Exactly solvable pieces for the spin-1/2 Heisenberg model on a modulated triangular lattice, J = (2/3, 1, 1/3)

Spins 1/2 sit on an infinite triangular lattice with a periodic pattern of couplings. Its 2D cell has two sites (A, B), and A(1,0) is A shifted by (1,0) cells. Each cell's six bonds form three symmetry classes:
class 1, J₁ = 2/3: A–A(1,0) (making chains)
class 2, J₂ = 1: B–B(1,0) (making chains)
class 3, J₃ = 1/3: A–B, A–B(1,0), A–B(0,1), A–B(1,1) (making a connected net)
H = Σ J Sᵢ·Sⱼ counts each bond once, with ħ = 1. Bound the ground-state energy per site, e.

Decimal bounds are rounded outwards (lower ones down, upper ones up). Gaps and percentages come from the printed numbers.

Let cₖ be the mean of ⟨S·S⟩ over class k. The classes have 1/2, 1/2 and 2 bonds per site, so e = (1/3)c₁ + (1/2)c₂ + (2/3)c₃. An operator inequality on a small piece, averaged over its symmetry copies, constrains c₁, c₂ and c₃ in any state. Minimizing e under such constraints gives a lower bound. A piece's sites are numbered as listed, and a sum of spins shares its letter with its quantum number.

Single bonds allow −3/4 ≤ c₁, c₂, c₃ ≤ 1/4, so e ≥ −9/8, with the optimum c = (−3/4, −3/4, −3/4).

Stars.
(a) On the three-arm star {B, A, B(1,0), B(−1,0)}, K = S₂+S₃+S₄ and T = S₁+K give S₁·K = (1/2)T(T+1) − (1/2)K(K+1) − 3/8, with minimum −5/4 at (K, T) = (3/2, 1) (next −3/4 at (1/2, 0), then 1/4 at (1/2, 1)). Its bonds 1–3, 1–4 (class 2) and 1–2 (class 3) give 2c₂ + c₃ ≥ −5/4, which the last optimum's −9/4 violates.
(b) On the four-arm star {A, B, A(1,0), A(−1,0), B(1,0)}, K = S₂+S₃+S₄+S₅ and T = S₁+K give S₁·K = (1/2)T(T+1) − (1/2)K(K+1) − 3/8, with minimum −3/2 at (K, T) = (2, 3/2) (next −1 at (1, 1/2), then 0 at (0, 1/2)). Its bonds 1–3, 1–4 (class 1) and 1–2, 1–5 (class 3) give 2c₁ + 2c₃ ≥ −3/2, which the last optimum's −3 violates.
(c) The four-arm star {B, A, A(−1,0), B(1,0), B(−1,0)} has the levels of (b). Its bonds 1–4, 1–5 (class 2) and 1–2, 1–3 (class 3) give 2c₂ + 2c₃ ≥ −3/2, which the last optimum's −3 violates.
By (a), (b) and (c), e = (1/6)(2c₂ + c₃) + (1/6)(2c₁ + 2c₃) + (1/12)(2c₂ + 2c₃) ≥ −5/24 − 1/4 − 1/8 = −7/12, now at c = (−1/2, −1/2, −1/4).

Simplices.
(d) On the triangle {A, B, A(−1,0)}, T = S₁+S₂+S₃ gives S₁·S₂ + S₁·S₃ + S₂·S₃ = (1/2)T(T+1) − 9/8, with minimum −3/4 at T = 1/2 (next 3/4 at 3/2). Its bonds 1–3 (class 1) and 1–2, 2–3 (class 3) give c₁ + 2c₃ ≥ −3/4, which the last optimum's −1 violates.
The new optimum also rests on a piece of an earlier kind.
(e) On the two-arm star {B, B(1,0), B(−1,0)}, K = S₂+S₃ and T = S₁+K give S₁·K = (1/2)T(T+1) − (1/2)K(K+1) − 3/8, with minimum −1 at (K, T) = (1, 1/2) (next 0 at (0, 1/2), then 1/2 at (1, 3/2)). Its two bonds of class 2 give 2c₂ ≥ −1, which the last optimum's −1 just meets.
By (e) and (d), e = (1/4)(2c₂) + (1/3)(c₁ + 2c₃) ≥ −1/4 − 1/4 = −1/2, now at c = (−1/2, −1/2, −1/8).

Complete multipartite pieces gain nothing, as c = (−1/2, −1/2, −1/8) still satisfies both inequalities kept for these pieces: c₁ + c₂ + 2c₃ ≥ −2, from equal weights on the square {A, B, A(−1,0), B(1,0)} (opposite corners first); and 4c₃ ≥ −2, from equal weights on the square {A, A(1,0), B(1,0), B(1,1)} (opposite corners first).

Pieces with weighted inner bonds.
(f) On the 5-site piece {A, A(1,0), A(−1,0), B, B(1,0)}, K = S₄+S₅, L = S₂+S₃+K and T = S₁+L give 2S₁·L + S₄·S₅ = T(T+1) − L(L+1) + (1/2)K(K+1) − 3/2, with minimum −11/4 at (K, L, T) = (0, 1, 1/2) and (1, 2, 3/2) (next −7/4 at (1, 1, 1/2)). Its bonds 1–2, 1–3 (class 1), 4–5 (class 2) and 1–4, 1–5 (class 3), counted with their weights, give 4c₁ + c₂ + 4c₃ ≥ −11/4, which the last optimum's −3 violates.
(g) The 5-site piece {B, B(1,0), B(−1,0), A, A(−1,0)} has the levels of (f). Its bonds 4–5 (class 1), 1–2, 1–3 (class 2) and 1–4, 1–5 (class 3), counted with their weights, give c₁ + 4c₂ + 4c₃ ≥ −11/4, which the last optimum's −3 violates.
By (f) and (g), e = (1/18)(4c₁ + c₂ + 4c₃) + (1/9)(c₁ + 4c₂ + 4c₃) ≥ −11/72 − 11/36 = −11/24, now at c = (−1/2, −1/2, −1/16).

Trial states give upper bounds.
Point the spins in a plane, with A at 0°, B at 105°, and turn them by 155° and 0° per cell along the two axes. Then c₁ = (1/4)cos 155°, c₂ = (1/4)cos 155° and c₃ = (1/8)cos 100° + (1/8)cos 105°, so e ≤ −0.2248.
Put the whole cell up, reversing with each step along the first axis. Then 1 of 1, 1 of 1 and 2 of 4 bonds are antiparallel, so c = (−1/4, −1/4, 0) and e ≤ −5/24 < −0.2083.
On each antiparallel bond of class 1 or 2, with i up and j down, now apply exp(−2iθ SˣᵢSʸⱼ), and write s = sin θ, u = cos θ. These gates commute, and a partner of spin S shortens a site's mean spin by u^(2S). Summing 2S over a site's partners gives m = 2. With g = uᵐ⁻¹, a gated bond's ⟨S·S⟩ is multiplied by gᵢgⱼ + s(gᵢ + gⱼ), and any other's by u^(2S) for each partner that its ends don't share:
  c₁ = −(1/4)u² − (1/2)su
  c₂ = −(1/4)u² − (1/2)su
  c₃ = 0
At s = 0.53, c ≈ (−0.4045, −0.4045, 0) and e ≤ −0.3370.
Or isolate the bond {A, A(1,0)} and the bond {B, B(1,0)}, repeated by (2,0) and (0,1). Rotation-averaged ground states make all other bonds vanish. So e ≤ (−1/2 − 3/4)/4 = −5/16 = −0.3125.

Each row keeps the pieces above it, except in the last column. Gaps run from the exact fractions above to the −0.3370 of the gated state, relative to its magnitude.
pieces added | inequalities kept for these pieces (the strongest for each left side) | e ≥ | gap | e ≥ from these and single bonds
single bonds | 6 | −1.1250 | 234% | −1.1250
stars | 11 | −0.5834 | 73% | −0.5834
simplices | 2 | −0.5000 | 48% | −0.6250
complete multipartite pieces | 2 | −0.5000 | 48% | −0.7917
pieces with weighted inner bonds | 72 | −0.4584 | 36% | −0.4584
The last column also rests on:
  for simplices, e = (1/2)c₂ + (1/3)(c₁ + 2c₃) ≥ −3/8 − 1/4 = −5/8
  for complete multipartite pieces, e = (1/6)c₂ + (1/3)(c₁ + c₂ + 2c₃) ≥ −1/8 − 2/3 = −19/24
Of the inequalities kept in all rows together, 78 aren't printed above, as no bound in the table needs them.

So −0.4584 ≤ e ≤ −0.3370. The gated state leaves slack 0.7275 in (f) and 0.7275 in (g). Multiplied by 1/18 and 1/9, that is 33% and 67% of the gap of 0.1214. With e ≤ −0.3370, single bonds and the lettered inequalities force −0.500 ≤ c₂ ≤ −0.174; −0.500 ≤ c₃ ≤ 0.245.

Varying J₁ alone also uses:
  2c₁ ≥ −1, from equal weights on the two-arm star {A, A(1,0), A(−1,0)}
  4c₂ + 6c₃ ≥ −5/2, from weights 2 (1–2, 1–3, 1–4, 1–5) and 1 (2–3, 4–5) on the bow tie {B, A, B(1,0), A(−1,0), B(−1,0)}
  2c₁ + 4c₂ + 8c₃ ≥ −7/2, from weights 2 (1–2, 1–3, 1–4, 1–5, 1–6, 1–7) and 1 (4–5, 6–7) on the 7-site piece {B, B(1,0), B(−1,0), A, A(−1,0), A(0,−1), A(−1,−1)}
The bound is then a broken line:
J₁ | optimal c | e ≥
0 to 1/3 | (−5/12, −1/2, −1/12) | −11/36 − (5/24)J₁
1/3 to 2 | (−1/2, −1/2, −1/16) | −7/24 − (1/4)J₁